Testing the correlations of five spins 3/2

Let Cᵢⱼ = 4⟨Sᵢ·Sⱼ⟩, with ħ = 1. Does any state have these values?
  (a) C₁₂ = −9.3, C₁₃ = −6.3, C₁₄ = 6.3, C₁₅ = 6.3, C₂₃ = 6.3, C₂₄ = −6.3, C₂₅ = −7.8, C₃₄ = −9.6, C₃₅ = −8.1, C₄₅ = 8.1
  (b) C₁₂ = 0, C₁₃ = 0, C₁₄ = −9, C₁₅ = 0, C₂₃ = 0, C₂₄ = −6, C₂₅ = 0, C₃₄ = 0, C₃₅ = −15, C₄₅ = 0
  (c) C₁₂ = −10.2, C₁₃ = −4.3, C₁₄ = −4.8, C₁₅ = −6.3, C₂₃ = −3.3, C₂₄ = −6.8, C₂₅ = −3.8, C₃₄ = −9.7, C₃₅ = −1.2, C₄₅ = −2.7
  (d) C₁₂ = −5.4, C₁₃ = 5.4, C₁₄ = −5.4, C₁₅ = 5.4, C₂₃ = −5.4, C₂₄ = 5.4, C₂₅ = −11.4, C₃₄ = −11.4, C₃₅ = 5.4, C₄₅ = −5.4

(a) Each lies in a pair's range, [−15, 9]. The total spin S of a group fixes Σ Sᵢ·Sⱼ over its pairs at [S(S+1) − Σ s(s+1)]/2, and two groups with largest spins a ≥ b have a scalar product of at least −b(a + 1). So sums of C have floors, which the tables test on each group of sites.

For three sites, the sum over all pairs is at least 4·(3/4 − 3·(15/4))/2, at S = 1/2. The sum from each site in turn to the rest, such as C₁₂ + C₁₃, is at least 4·(−3/2)·4.
sites | all pairs ≥ −21 | each site with the rest ≥ −24
1 2 3 | −9.3 | −15.6, −3, 0
1 2 4 | −9.3 | −3, −15.6, 0
1 2 5 | −10.8 | −3, −17.1, −1.5
1 3 4 | −9.6 | 0, −15.9, −3.3
1 3 5 | −8.1 | 0, −14.4, −1.8
1 4 5 | 20.7 | 12.6, 14.4, 14.4
2 3 4 | −9.6 | 0, −3.3, −15.9
2 3 5 | −9.6 | −1.5, −1.8, −15.9
2 4 5 | −6 | −14.1, 1.8, 0.3
3 4 5 | −9.6 | −17.7, −1.5, 0

For four sites, the sum over all pairs is at least 4·(0 − 4·(15/4))/2, at S = 0. The sum from each site in turn to the rest, such as C₁₂ + C₁₃ + C₁₄, is at least 4·(−3/2)·(11/2). The three ways of splitting them into two pairs give sums such as C₁₃ + C₁₄ + C₂₃ + C₂₄, of at least 4·(−3)·4.
sites | all pairs ≥ −30 | each site with the rest ≥ −33 | two against two ≥ −48
1 2 3 4 | −18.9 | −9.3, −9.3, −9.6, −9.6 | 0, −6.3, −31.5
1 2 3 5 | −18.9 | −9.3, −10.8, −8.1, −9.6 | −1.5, −4.8, −31.5
1 2 4 5 | −2.7 | 3.3, −23.4, 8.1, 6.6 | −1.5, −1.2, −2.7
1 3 4 5 | −3.3 | 6.3, −24, 4.8, 6.3 | −5.1, −1.5, 0
2 3 4 5 | −17.4 | −7.8, −11.4, −7.8, −7.8 | −31.8, −3, 0

For five sites, the sum over all pairs is at least 4·(3/4 − 5·(15/4))/2, at S = 1/2. The sum from each site in turn to the rest, such as C₁₂ + C₁₃ + C₁₄ + C₁₅, is at least 4·(−3/2)·7.
sites | all pairs ≥ −36 | each site with the rest ≥ −42
1 2 3 4 5 | −20.4 | −3, −17.1, −17.7, −1.5, −1.5

All pass, which alone proves nothing. They belong to the mixture of 70% ↑₁↓₂↓₃↑₄↑₅, 20% (1,2)↓₃↑₄↑₅ and 10% (2,5)(3,4)↑₁, where (i,j) is a singlet and an arrow a fully polarized spin.

(b) Each lies in a pair's range, [−15, 9].

sites | all pairs ≥ −21 | each site with the rest ≥ −24
1 2 3 | 0 | 0, 0, 0
1 2 4 | −15 | −9, −6, −15
1 2 5 | 0 | 0, 0, 0
1 3 4 | −9 | −9, 0, −9
1 3 5 | −15 | 0, −15, −15
1 4 5 | −9 | −9, −9, 0
2 3 4 | −6 | −6, 0, −6
2 3 5 | −15 | 0, −15, −15
2 4 5 | −6 | −6, −6, 0
3 4 5 | −15 | −15, 0, −15

sites | all pairs ≥ −30 | each site with the rest ≥ −33 | two against two ≥ −48
1 2 3 4 | −15 | −9, −6, 0, −15 | −15, −9, −6
1 2 3 5 | −15 | 0, 0, −15, −15 | 0, −15, −15
1 2 4 5 | −15 | −9, −6, −15, 0 | −15, −6, −9
1 3 4 5 | −24 | −9, −15, −9, −15 | −24, 0, −24
2 3 4 5 | −21 | −6, −15, −6, −15 | −21, 0, −21

sites | all pairs ≥ −36 | each site with the rest ≥ −42
1 2 3 4 5 | −30 | −9, −6, −15, −15, −15

All pass. They belong to the mixture of 60% (1,4)(3,5)↑₂ and 40% (2,4)(3,5)↑₁.

(c) Each lies in a pair's range, [−15, 9].

sites | all pairs ≥ −21 | each site with the rest ≥ −24
1 2 3 | −17.8 | −14.5, −13.5, −7.6
1 2 4 | −21.8 | −15, −17, −11.6
1 2 5 | −20.3 | −16.5, −14, −10.1
1 3 4 | −18.8 | −9.1, −14, −14.5
1 3 5 | −11.8 | −10.6, −5.5, −7.5
1 4 5 | −13.8 | −11.1, −7.5, −9
2 3 4 | −19.8 | −10.1, −13, −16.5
2 3 5 | −8.3 | −7.1, −4.5, −5
2 4 5 | −13.3 | −10.6, −9.5, −6.5
3 4 5 | −13.6 | −10.9, −12.4, −3.9

So no state has them: C₁₂ + C₁₄ + C₂₄ = −10.2 − 4.8 − 6.8 = −21.8 is 3.8% beyond its floor.

(d) Each lies in a pair's range, [−15, 9].

sites | all pairs ≥ −21 | each site with the rest ≥ −24
1 2 3 | −5.4 | 0, −10.8, 0
1 2 4 | −5.4 | −10.8, 0, 0
1 2 5 | −11.4 | 0, −16.8, −6
1 3 4 | −11.4 | 0, −6, −16.8
1 3 5 | 16.2 | 10.8, 10.8, 10.8
1 4 5 | −5.4 | 0, −10.8, 0
2 3 4 | −11.4 | 0, −16.8, −6
2 3 5 | −11.4 | −16.8, 0, −6
2 4 5 | −11.4 | −6, 0, −16.8
3 4 5 | −11.4 | −6, −16.8, 0

For four sites, the sum over all pairs is at least 4·(0 − 4·(15/4))/2, at S = 0. The sum from each site in turn to the rest, such as C₁₂ + C₁₃ + C₁₄, is at least 4·(−3/2)·(11/2). The three ways of splitting them into two pairs give sums such as C₁₃ + C₁₄ + C₂₃ + C₂₄, of at least 4·(−3)·4.
sites | all pairs ≥ −30 | each site with the rest ≥ −33 | two against two ≥ −48
1 2 3 4 | −16.8 | −5.4, −5.4, −11.4, −11.4 | 0, −27.6, −6
1 2 3 5 | −6 | 5.4, −22.2, 5.4, −0.6 | −6, 0, −6
1 2 4 5 | −16.8 | −5.4, −11.4, −5.4, −11.4 | −6, 0, −27.6
1 3 4 5 | −6 | 5.4, −0.6, −22.2, 5.4 | −6, −6, 0
2 3 4 5 | −22.8 | −11.4, −11.4, −11.4, −11.4 | −12, −33.6, 0

For five sites, the sum over all pairs is at least 4·(3/4 − 5·(15/4))/2, at S = 1/2. The sum from each site in turn to the rest, such as C₁₂ + C₁₃ + C₁₄ + C₁₅, is at least 4·(−3/2)·7.
sites | all pairs ≥ −36 | each site with the rest ≥ −42
1 2 3 4 5 | −22.8 | 0, −16.8, −6, −16.8, −6

All pass. They belong to the mixture of 60% ↑₁↓₂↑₃↓₄↑₅ and 40% (2,5)(3,4)↑₁.